Order of two Bloch levels at Γ in an oblique lattice with plane group p2

A particle in the infinite continuum has H = −∇² + V, with

V = 0.1 C₁ − 0.1 C₂
C₁ = cos x
C₂ = cos y

The coordinates are the phases bᵢ·r of the cell's reciprocal basis, so ∇² = ∂x² + 0.5∂x∂y + 2∂y², with energies in units of ħ²b₁²/2m. Reciprocal vectors G = (h, j) have integer entries, and |G|² = h² + 0.5hj + 2j².

At Bloch vector k = (0, 0), sector A is even under (x, y) → (−x, −y). Sector B is odd under (−x, −y). Bound their lowest levels, E_A and E_B, and Δ = E_B − E_A.

Bounds and percentage ranges are rounded outwards (lower limits down, upper ones up). Percentages, and bounds on Δ for this V, come from the printed numbers.

Term by term, V ≥ v = −(0.1×1 + 0.1×1) = −0.2.

Sector A has symmetrized waves of kinetic energy 0, 1, 2, …, of which six are needed.

function | kinetic energy t | mean square
f₁ = 1 | 0 | 1
f₂ = cos x | 1 | 1/2
f₃ = cos y | 2 | 1/2
f₄ = cos(x − y) | 2.5 | 1/2
f₅ = cos(x + y) | 3.5 | 1/2
f₆ = cos 2x | 4 | 1/2

C₁f₁ = f₂
C₂f₁ = f₃
Vf₁ = 0.1 f₂ − 0.1 f₃
C₁f₂ = (1/2) f₁ + (1/2) f₆
C₂f₂ = (1/2) f₄ + (1/2) f₅
Vf₂ = 0.05 f₁ − 0.05 f₄ − 0.05 f₅ + 0.05 f₆

So f₁ has energy θ = 0, and squared couplings (after normalization) w₂ = 0.1²/2 = 0.005 and w₃ = 0.1²/2 = 0.005. Orthogonal to f₁ and f₂, H ≥ t + v ≥ 2 − 0.2 = 1.8. So E = −0.0078 is a lower bound if the Schur complement of H − E on f₁ and f₂ is nonnegative. Each other function lowers that by at most the product of its couplings over t + v − E, which leaves [[a, b], [b, c]], with
a = 0.0078 − 0.005/1.8078 ≥ 0.00503
c = 0.5039 − 0.00125/2.3078 − 0.00125/3.3078 − 0.00125/3.8078 ≥ 0.50265
b = 0.05
As a > 0 and ac ≥ b², E_A ≥ −0.0078. From above, f₁ + u f₂ has energy (0.1 u + 0.5 u²)/(1 + 0.5 u²), and u = −0.1 gives E_A ≤ −0.0049.

Sector B starts at t = 1, 2, 2.5, …, of which seven are needed.

function | t | mean square
g₁ = sin x | 1 | 1/2
g₂ = sin y | 2 | 1/2
g₃ = sin(x − y) | 2.5 | 1/2
g₄ = sin(x + y) | 3.5 | 1/2
g₅ = sin 2x | 4 | 1/2
g₆ = sin(2x − y) | 5 | 1/2
g₇ = sin(x − 2y) | 8 | 1/2

C₁g₁ = (1/2) g₅
C₂g₁ = (1/2) g₃ + (1/2) g₄
Vg₁ = −0.05 g₃ − 0.05 g₄ + 0.05 g₅
C₁g₃ = −(1/2) g₂ + (1/2) g₆
C₂g₃ = (1/2) g₁ + (1/2) g₇
Vg₃ = −0.05 g₁ − 0.05 g₂ + 0.05 g₆ − 0.05 g₇

Here θ = 1, and w₃ = 0.05² = 0.0025, w₄ = 0.05² = 0.0025 and w₅ = 0.05² = 0.0025. Keeping g₁ and g₃, with E = 0.9963 below 2 − 0.2:
a = 0.0037 − 0.0025/2.3037 − 0.0025/2.8037 ≥ 0.00172
c = 1.5037 − 0.0025/0.8037 − 0.0025/3.8037 − 0.0025/6.8037 ≥ 1.49956
b = −0.05
As a > 0 and ac ≥ b², E_B ≥ 0.9963. From above, g₁ + u g₃ has energy (1 − 0.1 u + 2.5 u²)/(1 + u²), and u = 0.033 gives E_B ≤ 0.9984.

So far 1.0012 ≤ Δ ≤ 1.0062, which already puts A lower. Now let P project on a sector's n functions of least kinetic energy, listed above or not. Ritz's upper bound ignores the rest. Schur's lower bound keeps the couplings to them, but lowers V to −0.2 among them. Aronszajn's lowers W = V + 0.2 ≥ 0 to WP(PWP)⁻¹PW, and also bounds the second level, which Temple's inequality needs.

sector | n | Ritz (upper) | Schur | Aronszajn | Temple | (upper − best lower)/splitting | time
A | 1 | 0.0000 | −0.0090 | −0.0086 | −0.0121 | 0.86% | 3 ms
A | 3 | −0.007453 | −0.007478 | −0.007478 | −0.007524 | 0.0025% | 2 ms
A | 7 | −0.00747573 | −0.00747614 | −0.00747614 | −0.00747884 | 4.1×10⁻⁵% | 2 ms
B | 1 | 1.0000 | 0.9961 | 0.9961 | 0.9906 | 0.39% | 3 ms
B | 3 | 0.9984 | 0.9963 | 0.9963 | 0.9933 | 0.21% | 2 ms
B | 7 | 0.99650369 | 0.99650307 | 0.99650307 | 0.99649921 | 6.2×10⁻⁵% | 2 ms

Hence 1.00397880 ≤ Δ ≤ 1.00397983, and A is lower. Among all the levels at this k (uncertified), E_A is band 1 and E_B is band 2.

First-order perturbation theory gives Δ = 1. Second order gives 0 − 0.005/1 − 0.005/2 ≈ −0.007500 for A, which is provably too low, by about 0.0024% of |Δ|. For B it gives 1 − 0.0025/1.5 − 0.0025/2.5 − 0.0025/3 ≈ 0.996500, which is provably too low, by 0.00030% to 0.00037% of |Δ|.

By Hellmann–Feynman, ⟨C⟩ is a level's slope in that term's amplitude. Every term has mean 0 in f₁ and g₁. The means in the converged states are uncertified, and the last column is proved.

term | mean in state A | in state B | Δ without the term
C₁ | −0.10 | −0.02 | [0.999, 1.000]
C₂ | 0.05 | 0.05 | [1.00, 1.01]